Barta bounds for the 4dδ level of BH⁵⁺ at R = 1.5

An electron in ℝ³ has H = −½Δ − 5/r_A − 1/r_B in atomic units, with A and B fixed 1.5 apart. With ξ = (r_A+r_B)/1.5 and η = (r_B−r_A)/1.5, 4dδ is ρ²e^(2iφ)f(ξ)g(η), in cylindrical ρ and φ, where f has one node and g has no node. We enclose its energy E without any integral.

Bounds are rounded outwards (lower ones down, upper ones up). Gaps come from the printed bounds.

For E = −(8/9)p², 2r_Ar_B(H−E) acts on fg as the sum of
X = −(ξ²−1)∂² − 6ξ∂ + p²(ξ²−1) − 9ξ and Y = −(1−η²)∂² + 6η∂ + p²(1−η²) − 6η.
X's second eigenvalue α and Y's lowest β grow with p and cancel at 4dδ, so α + β ≥ 0 at some p proves E ≥ −(8/9)p². Barta's inequality, applied between the nodes, keeps them within the ranges of Xf/f and Yg/g for trial functions with the right numbers of nodes. These ratios have poles unless Xf and Yg vanish at the nodes.

From below, take p = 1.1, t = (ξ−1)/(ξ+1) in [0,1), and f = (ξ+1)^(1.1) e^(−1.1ξ)h(t). Then Xf/f has the term (2.2×4.1 − 9)ξ ≥ 0.02, and the rest is −5.72 − 3.41t − [t(1−t)²h″ + (3 − 4.2t − 3.2t²)h′]/h. Put h = (t−0.514)exp(∫v dt) with v ≈ 0.0174, which makes Xf vanish at 0.514. That makes the rest
0.0643 − 0.0854t + 0.0215t² − 0.0003t³,
which runs from 0.0643 at t = 0 to 0.0001 at 1. Adding the ξ term's 0.02, α ≥ 0.020.
Put g = exp(∫v dη) with v = 1. Then Yg/g = 1.21 − 6η − 1.21η² − (1−η²)(1) + 6η(1)
= 0.21 − 0.21η²,
whose turning and end values are 0.0000 at η = −1, 0.2100 at 0 and 0.0000 at 1. So β ≥ 0.000, α + β ≥ 0.02, and E ≥ −(8/9)(1.1)² ≥ −1.076. Here and below, coefficients are shown rounded, but each step and value uses the exact ones.

From above, take p = 1.085, and f = (ξ+1)^(1.14) e^(−1.085ξ)h(t). Then Xf/f has the term (2.17×4.14 − 9)ξ ≤ −0.0162, and the rest is −5.8938 − 3.5796t − [t(1−t)²h″ + (3 − 4.06t − 3.28t²)h′]/h. Put h = (t−0.522)exp(∫v dt) with v ≈ 0.0548, which makes Xf vanish at 0.522. That makes the rest
−0.3110 + 0.0817t + 0.0761t² − 0.0030t³,
which runs from −0.3110 at t = 0 to −0.1561 at 1. Adding the ξ term's −0.0162, α ≤ −0.172.
Put g = exp(∫v dη) with v = 1.02. Then Yg/g = 1.1772 − 6η − 1.1772η² − (1−η²)(1.0404) + 6η(1.02)
= 0.1368 + 0.12η − 0.1368η²,
whose turning and end values are −0.1200 at η = −1, 0.1631 at 0.44 and 0.1200 at 1. So β ≤ 0.164, α + β ≤ −0.008, and E ≤ −(8/9)(1.085)² ≤ −1.046.

At p = 1.1, α's floor 0.020 becomes −1.49 with the node 0.514 at 0.504 and −0.98 with the node 0.514 at 0.524. At p = 1.1, β's floor 0.000 becomes −6.00 without the coefficient 1. Without (ξ+1)^(1.1), Xf/f would fall like −2.4ξ and give no bound.

Tuning p, the nodes and the polynomials in the two exponents, of the listed degrees in t and η, gives these bounds on E. It starts from a fit to the finite-difference results below. The slack is how far the floors lie under α and β at the true p.
degrees | lower | upper | gap/(−E) | slack under α, β | time
1, 0 | −1.65 | −0.72 | 88% | 0.002, 6 | 80 ms
1, 1 | −1.069 | −1.055 | 1.3% | 0.002, 0.2 | 70 ms
2, 2 | −1.05803 | −1.05733 | 0.066% | 4×10⁻⁵, 0.007 | 0.1 s
2, 3 | −1.057623 | −1.057542 | 0.0077% | 4×10⁻⁵, 0.0009 | 0.1 s
3, 4 | −1.0575626 | −1.0575577 | 0.00046% | <10⁻⁶, 4×10⁻⁵ | 0.1 s
4, 6 | −1.05755974 | −1.05755972 | 1.9×10⁻⁶% | <10⁻⁶, <10⁻⁶ | 0.2 s

Finite differences, uncertified, give E ≈ −1.05756 and α = −β ≈ −0.1532, with f vanishing at t ≈ 0.519.